Ten impenetrable particles of unequal masses

Point particles of masses 1, 3, 6, 2, 4, 4, 4, 3, 2 and 3 keep that order in a hard box of length 1. H = −Σ(1/mᵢ)∂ᵢ², and ψ vanishes at every contact, so this is a billiard in a 10-simplex. Bound its ground energy E, in units of π².

Bounds are rounded outwards (lower ones down, upper ones up). Percentages come from the printed bounds.

Equal masses m are free fermions with E = 385/m, and adding mass lowers E, so 385/6 ≤ E ≤ 385.

Let s₀, …, s₁₀ be the gaps. Their product φ is positive, and its local energy Hφ/φ, whose minimum is a lower bound (Barta), is 2/(s₀s₁) + 2/(3s₁s₂) + 1/(3s₂s₃) + 1/(s₃s₄) + 1/(2s₄s₅) + 1/(2s₅s₆) + 1/(2s₆s₇) + 2/(3s₇s₈) + 1/(s₈s₉) + 2/(3s₉s₁₀). Apply AM–GM with the weights (8, 4, 3, 5, 3, 4, 3, 4, 5, 5)/44. The resulting monomial is least at s = (8, 12, 7, 8, 8, 7, 7, 7, 9, 10, 5)/88, so π²E ≥ 8×44³/(5⁵·7²⁸·8³²·9⁹·10²⁰·12²⁶·15⁵·16⁴·18³)^(1/44), or E ≥ 88.92.

Dropping the kinetic energy of every (k + 1)-th particle turns it into a wall that may stand anywhere. A block between walls costs e/length², and by Hölder the blocks together cost at least (Σ∛e)³. Unequal blocks are triangles and tetrahedra, certified by finite elements. Their e and all cube roots are rounded down.

k | frozen particles | blocks' masses and e | cost
1 | 1, 3, 5, 7, 9 | (3) 1/3; (2) 1/2; (4) 1/4; (3) 1/3; (3) 1/3 | (0.693 + 0.793 + 0.629 + 0.693 + 0.693)³ ≥ 42.91
1 | 2, 4, 6, 8, 10 | (1) 1; (6) 1/6; (4) 1/4; (4) 1/4; (2) 1/2 | (1 + 0.550 + 0.629 + 0.629 + 0.793)³ ≥ 46.69
2 | 1, 4, 7, 10 | (3, 6) 1.214; (4, 4) 5/4; (3, 2) 2.062 | (1.066 + 1.077 + 1.272)³ ≥ 39.82
2 | 2, 5, 8 | (1) 1; (6, 2) 1.555; (4, 4) 5/4; (2, 3) 2.062 | (1 + 1.158 + 1.077 + 1.272)³ ≥ 91.55
2 | 3, 6, 9 | (1, 3) 3.111; (2, 4) 1.821; (4, 3) 1.450; (3) 1/3 | (1.459 + 1.221 + 1.131 + 0.693)³ ≥ 91.36
3 | 1, 5, 9 | (3, 6, 2) 4.622; (4, 4, 3) 3.888; (3) 1/3 | (1.665 + 1.572 + 0.693)³ ≥ 60.69
3 | 2, 6, 10 | (1) 1; (6, 2, 4) 3.962; (4, 3, 2) 4.953 | (1 + 1.582 + 1.704)³ ≥ 78.73
3 | 3, 7 | (1, 3) 3.111; (2, 4, 4) 4.581; (3, 2, 3) 5.325 | (1.459 + 1.660 + 1.746)³ ≥ 115.1
3 | 4, 8 | (1, 3, 6) 6.090; (4, 4, 4) 7/2; (2, 3) 2.062 | (1.826 + 1.518 + 1.272)³ ≥ 98.35

Each particle moves in k of its k + 1 rows, so E ≥ 42.91 + 46.69 ≥ 89.60, E ≥ (39.82 + 91.55 + 91.36)/2 ≥ 111.3 and E ≥ (60.69 + 78.73 + 115.1 + 98.35)/3 ≥ 117.6. From above, try Πsᵃ, with a power a for each gap.

gap | adjacent Σ1/m | a | Σ(1/m)/(2a − 1) | mean s
s₀ | 1 | 3/2 | 1/2 | 4/42 = 0.095
s₁ | 1 + 1/3 = 4/3 | 7/4 | 8/15 | 4.5/42 = 0.107
s₂ | 1/3 + 1/6 = 1/2 | 5/4 | 1/3 | 3.5/42 = 0.083
s₃ | 1/6 + 1/2 = 2/3 | 3/2 | 1/3 | 4/42 = 0.095
s₄ | 1/2 + 1/4 = 3/4 | 3/2 | 3/8 | 4/42 = 0.095
s₅ | 1/4 + 1/4 = 1/2 | 5/4 | 1/3 | 3.5/42 = 0.083
s₆ | 1/4 + 1/4 = 1/2 | 5/4 | 1/3 | 3.5/42 = 0.083
s₇ | 1/4 + 1/3 = 7/12 | 5/4 | 7/18 | 3.5/42 = 0.083
s₈ | 1/3 + 1/2 = 5/6 | 3/2 | 5/12 | 4/42 = 0.095
s₉ | 1/2 + 1/3 = 5/6 | 3/2 | 5/12 | 4/42 = 0.095
s₁₀ | 1/3 | 5/4 | 2/9 | 3.5/42 = 0.083

With Σ(2a + 1) = 42 and the fourth column's sum, Dirichlet's integral gives π²E ≤ 41×40×(1507/360)/4. A polynomial factor improves on it:

degree | terms | E ≤ | excess over 117.6 | time
0 | 1 | 173.9 | 48% | 10 ms
1 | 11 | 171.6 | 46% | 10 ms
2 | 66 | 158.1 | 34% | 20 ms
3 | 286 | 155.0 | 32% | 0.2 s

So 117.6 ≤ E ≤ 155.0, where the lower bound is that of k = 3. The last trial state has the mean gaps (0.102, 0.114, 0.083, 0.091, 0.094, 0.082, 0.082, 0.086, 0.097, 0.097, 0.072).